Grand potential of free fermions on the fluorite net at T = 1

The infinite fluorite net has sites A, B and C in each cell (r₁,r₂,r₃). The bonds are A–B, A–B(−1,0,0), A–B(0,−1,0), A–B(0,0,−1), B–C, B–C(−1,0,0), B–C(0,−1,0), B–C(0,0,−1) and their translates, where a bare letter means cell 0. Spinless fermions hop with the one-particle matrix h, whose elements are −1 on every bond, at zero chemical potential. With Boltzmann's constant 1, bound W = −T ln 2 − Ω, where Ω is the grand potential per site.

Bounds are rounded outwards (lower ones down, upper ones up), and the gaps between them come from the printed numbers.

Over h's eigenvalues ε, Ω = ⟨ε⟩/2 − T⟨ln 2cosh(ε/2T)⟩. So W is the mean of g(x) = ln cosh((1/2)√x) over the spectrum of x = h². As a sum of T ln(1 + x/ν²) over Matsubara frequencies ν, g has derivatives of alternating sign. The absolute entries of h map the site weights (2, 3, 2) to (12, 16, 12), at most 6 times as much, so x ≤ 36.

Summing the squares in a row of hᵏ gives the diagonal of h²ᵏ.
At A and C, h²: 4×1² = 4; h⁴: 4² + 6×2² + 16×1² = 56; h⁶: 4×14² + 12×4² + 12×2² = 1024; h⁸: 56² + 6×36² + 12×24² + 4×20² + 4×12² + 6×8² + 24×6² + 24×4² + 24×2² = 21728.
At B, h²: 8×1² = 8; h⁴: 8² + 12×2² = 112; h⁶: 8×14² + 24×4² + 24×2² = 2048; h⁸: 112² + 12×48² + 6×16² + 24×8² + 12×4² = 43456.

For k = 0, 1, …, the moments mₖ = ⟨xᵏ⟩ begin 1, 16/3, 224/3, 4096/3, 86912/3, 2016256/3, 49553408/3, 1267597312/3. The means of (36 − x)xᵏ begin 92/3, 352/3, 3968/3, 60544/3, 1112576/3, 23031808/3.

A Gauss, Radau or Lobatto rule replaces the spectrum by a few weighted nodes with the same moments up to order K, fixing none, one or both ends of x's range as nodes. The others are the roots of a polynomial that is orthogonal under the weight which vanishes at those ends. The rule integrates a Hermite interpolant of g, whose remainder has one sign, so rules with a node at 0 give lower bounds and the others upper bounds.
K = 1: Lobatto gives (23/27) g(0) + (4/27) g(36), so W ≥ 0.342.
   Gauss gives g(16/3), so W ≤ 0.557.
K = 2: Radau gives (13/21) g(0) + (8/21) g(14), so W ≥ 0.457.
   Radau gives (529/555) g(88/23) + (26/555) g(36) ≈ 0.398 + 0.108, so W ≤ 0.506.
K = 3: Lobatto gives (157/279) g(0) + 0.42094 g(124/11) + (5/306) g(36) ≈ 0 + 0.429 + 0.038, so W ≥ 0.467.
   Gauss, from the roots of 13x² − 272x + 480, gives 0.8011 g(1.946) + 0.1989 g(18.98) ≈ 0.181 + 0.298, so W ≤ 0.479.
K = 4: Radau, from the roots of 5x² − 154x + 876, gives (107/219) g(0) + 0.4172 g((77 − √1549)/5) + 0.09421 g((77 + √1549)/5) ≈ 0 + 0.30919 + 0.16269, so W ≥ 0.4718.
   Radau, from the roots of 157x² − 2717x + 3624, gives 0.74160 g(1.4564) + 0.25057 g(15.849) + 0.007833 g(36) ≈ 0.12753 + 0.32972 + 0.01809, so W ≤ 0.4754.
K = 5: Lobatto, from the roots of 453x² − 12320x + 60964, gives 0.4662 g(0) + 0.406065 g(6.50362) + 0.1245045 g(20.69285) + 0.0032247 g(36) ≈ 0 + 0.266837 + 0.198192 + 0.007447, so W ≥ 0.47247.
   Gauss, from the roots of 321x³ − 11816x² + 96604x − 71232, gives 0.635284 g(0.817238) + 0.303267 g(10.7620) + 0.0614493 g(25.2308) ≈ 0.06280 + 0.29843 + 0.11214, so W ≤ 0.47337.
K = 6: Radau, from the roots of 371x³ − 17446x² + 228368x − 746248, gives 0.4347 g(0) + 0.3595 g(4.930) + 0.168043 g(15.1353) + 0.0377473 g(26.9594) ≈ 0 + 0.186977 + 0.213799 + 0.072041, so W ≥ 0.47281.
   Radau, from the roots of 63949x³ − 2115980x² + 15126832x − 8697440, gives 0.597159 g(0.629312) + 0.3179051 g(9.353404) + 0.08326615 g(23.10584) + 0.00166957 g(36) ≈ 0.0457925 + 0.2803656 + 0.1430862 + 0.0038556, so W ≤ 0.47310.

Gaps are relative to the last row's midpoint, W ≈ 0.473, and some odd K are skipped.
K | W ≥ | W ≤ | gap/W
6 | 0.47281 | 0.47310 | 0.061%
7 | 0.472867 | 0.472946 | 0.017%
8 | 0.472898 | 0.472924 | 0.0055%
10 | 0.4729057 | 0.4729083 | 0.00055%
12 | 0.47290650 | 0.47290675 | 5.3×10⁻⁵%
These rules and 14 exact moments took 0.3 s. The high-temperature series begins 2/3 − 7/18 + 64/135 − 1649/2160 ≈ −0.01157, with growing terms from the second on. At K = 8, knowing only x ≤ 72 gives W ≤ 0.472935, and having no ceiling W ≤ 0.472946, which multiply the gap by 1.4 and 1.8.

Now reverse the hopping's sign on the B–C(−1,0,0) and B–C(0,−1,0) bonds.
At A and C, h²: 4×1² = 4; h⁴: 4² + 2×2² + 16×1² = 40; h⁶: 4×10² + 12×2² = 448.
At B, h²: 8×1² = 8; h⁴: 8² + 4×2² = 80; h⁶: 8×10² + 24×2² = 896.
The moments become 1, 16/3, 160/3, 1792/3, 21632/3, 275456/3, …, first differing at m₂. With the same K for both models, it takes K = 3 to prove that this lowers Ω, by W ≥ 0.498 against the old bound, W ≤ 0.479.